Weighted clusters for the SU(3) Heisenberg model on the frustrated bilayer anisotropic triangular lattice, J = (0.4, 0.5, 1, 0.8, 0.5)

SU(3) spins, each with three colours, sit on the infinite frustrated bilayer anisotropic triangular lattice. Its 2D cell has two sites (A1, A2), and A1(0,1) is A1 shifted by (0,1) cells. Each cell's 13 bonds form five symmetry classes:
class 1, J₁ = 0.4: A1–A1(0,1), A1–A1(1,−1), A2–A2(0,1), A2–A2(1,−1) (in a layer, making separate nets)
class 2, J₂ = 0.5: A1–A1(1,0), A2–A2(1,0) (in a layer, making chains)
class 3, J₃ = 1: A1–A2 (rungs, making dimers)
class 4, J₄ = 0.8: A1–A2(0,1), A1–A2(0,−1), A1–A2(1,−1), A1–A2(−1,1) (diagonals between the layers, making separate nets)
class 5, J₅ = 0.5: A1–A2(1,0), A1–A2(−1,0) (diagonals between the layers, making chains)
H = Σ J Pᵢⱼ counts each bond once. Pᵢⱼ swaps two sites' colours. Bound the ground-state energy per site, e.

Bounds are rounded outwards (lower ones down, upper ones up), and a tiny safety margin can shift even round values. Gaps and percentages come from the printed numbers.

Let p₁, p₂, p₃, p₄, p₅ be the means of ⟨P⟩ over each class. Then e = 0.8 p₁ + 0.5 p₂ + 0.5 p₃ + 1.6 p₄ + 0.5 p₅. The contents of Young diagrams with at most three rows show 4p₁ + p₃ + 4p₄ ≥ −2 on a nine-arm star, 2p₂ + p₃ + 4p₄ + 2p₅ ≥ −2 on a nine-arm star, 4p₁ + 2p₂ + p₃ + 4p₄ ≥ −2 on an eleven-arm star, 4p₁ + p₃ + 4p₄ + 2p₅ ≥ −2 on an eleven-arm star and 3p₁ + p₂ + 2p₃ + 3p₄ + p₅ ≥ −2 on a 5-site simplex (A1, A2, A1(0,1), A2(1,0), A2(0,1)). Multiplying by 0.12, 0.2, 0.01, 0.01 and 0.08 and summing gives e ≥ −0.8400.

Any state bounds e from above. These repeat a unit along the given cell vectors, perhaps with commuting or disjoint gates on top, so that interval arithmetic can evaluate them on the infinite lattice.
optimized unit | repeated by | e ≤
six unentangled spins | (1,1) (1,−2) | 0.5 + 10⁻⁶
two 10-site clusters | (4,−2) (1,−3) | 0.2469
one 6-site cluster joined by two 3-site gates | (1,1) (1,−2) | 0.1512

For Anderson's cluster bound, spread one cell's total couplings, 1.6 for p₁, 1 for p₂, 1 for p₃, 3.2 for p₄ and 1 for p₅, over the matching terms in a cluster, to make an operator W. Averaged over its symmetry copies, ⟨W⟩ = 2e in the ground state, so e ≥ λ/2 for its lowest eigenvalue λ. The weights can be tuned, and other terms added with weights that cancel over equivalent places, since neither changes that average. These are five of 38 clusters tried with tuned weights, each the best trade-off of bound and simplicity in its size range, except III, picked as a weaker contrast:
I, a class-2 bond with four of its 18 neighbours: A1, A1(1,0), A2, A2(1,0), A1(0,1), A1(1,−1)
II, a 5-site simplex with three of its 19 neighbours: A1, A2, A1(0,1), A2(1,0), A2(0,1), A1(1,0), A2(−1,1), A1(1,−1)
III, a tetrahedron with four of its 16 neighbours: A1, A2, A1(1,0), A2(1,0), A1(0,1), A2(0,1), A1(1,−1), A2(1,−1)
IV, a 5-site simplex with four of its 19 neighbours: A1, A2, A1(0,1), A2(1,0), A2(0,1), A1(1,0), A2(1,−1), A1(1,−1), A2(−1,1)
V, a triangle with eight of its 17 neighbours: A1, A2, A2(1,0), A1(1,0), A1(−1,0), A2(0,1), A2(1,−1), A1(0,1), A1(1,−1), A2(0,−1), A2(−1,1)

The table has certified lower bounds on e, with the number of free weights in brackets. The gap is from a row's best bound to the best trial state's energy, relative to 1.1488, that state's depth below the infinite-temperature energy 1.3.
cluster | sites | bonds by class | equal weights | tuned weights | added pair terms | added three-site terms | gap | seconds
I | 6 | 4+2+2+4+2 | −1.2001 | −1.2001 (1) | none free | −1.2001 (2) | 118% | 0.3
II | 8 | 7+3+3+7+3 | −0.8450 | −0.7052 (18) | none free | −0.6337 (55) | 68% | 2
III | 8 | 8+2+4+8+2 | −0.8337 | −0.7409 (1) | none free | −0.7269 (2) | 76% | 0.6
IV | 9 | 9+3+4+9+3 | −0.8489 | −0.5374 (23) | −0.5367 (25) | −0.5199 (83) | 58% | 5
V | 11 | 10+5+4+12+5 | −0.5914 | −0.3264 (17) | −0.3250 (21) | not run | 41% | 14
On V, tuned weights close 36% of the gap from −0.5914 and added pair terms 0.19%.

Number the sites of III from 1 to 8. Each row's terms share its weight evenly.
for | terms | equal weight | mean in a ground state of that W | tuned weight
p₁ | 1–5, 1–7, 2–6, 2–8, 3–5, 3–7, 4–6, 4–8 | 1.6 | 0.419 | 1.6
p₂ | 1–3, 2–4 | 1 | −0.882 | 1
p₃ | 1–2, 3–4 | 0.5 | 0.530 | 0.713
p₃ | 5–6, 7–8 | 0.5 | −0.375 | 0.287
p₄ | 1–6, 1–8, 2–5, 2–7, 3–6, 3–8, 4–5, 4–7 | 3.2 | −0.457 | 3.2
p₅ | 1–4, 2–3 | 1 | −0.070 | 1
Equal weights let p₃ be −0.375 on 5–6 but 0.530 on the equivalent 1–2. Tuning gives these two terms the weights 0.14 and 0.36, and both means become 0.721 in a mixture of the tuned W's lowest states. For the Young diagrams [3,3,2], [4,2,2], [4,3,1], [5,2,1], [4,4], W's lowest levels are −1.4817, −1.4816, −0.5634, 0.0516, 1.1014, and no other sector goes below the least of them. With these rounded weights, interval Cholesky factorization proves W ≥ −1.4817, so e ≥ −0.7409.

The best lower bound is the table's entry for V with added pair terms, whose certificate isn't printed. So −0.3250 ≤ e ≤ 0.1512, which is 0.3488 to 0.8250 below the unentangled state's 0.5.
uncertified mean | optimum of cluster V | best trial state | difference × coefficient in e
p₁ | 0.0298 | 0.2525 | 0.1782
p₂ | −0.0311 | 0.1593 | 0.0952
p₃ | 0.6172 | −0.1794 | −0.3983
p₄ | −0.3162 | −0.0823 | 0.3742
p₅ | −0.2718 | 0.1816 | 0.2267
The last column adds up to 0.4760, which differs from cluster V's gap of 0.4762 owing to rounding.

Retuning cluster IV, without added terms, at other values of J₅ gives these bounds, beside some of its uncertified means:
J₅ | e ≥ | p₅
−0.1 | −0.8094 | 0.79
0.1 | −0.6656 | 0.64
0.3 | −0.5580 | 0.39
0.7 | −0.6120 | −0.49
0.9 | −0.7228 | −0.60
1.3 | −1.0010 | −0.81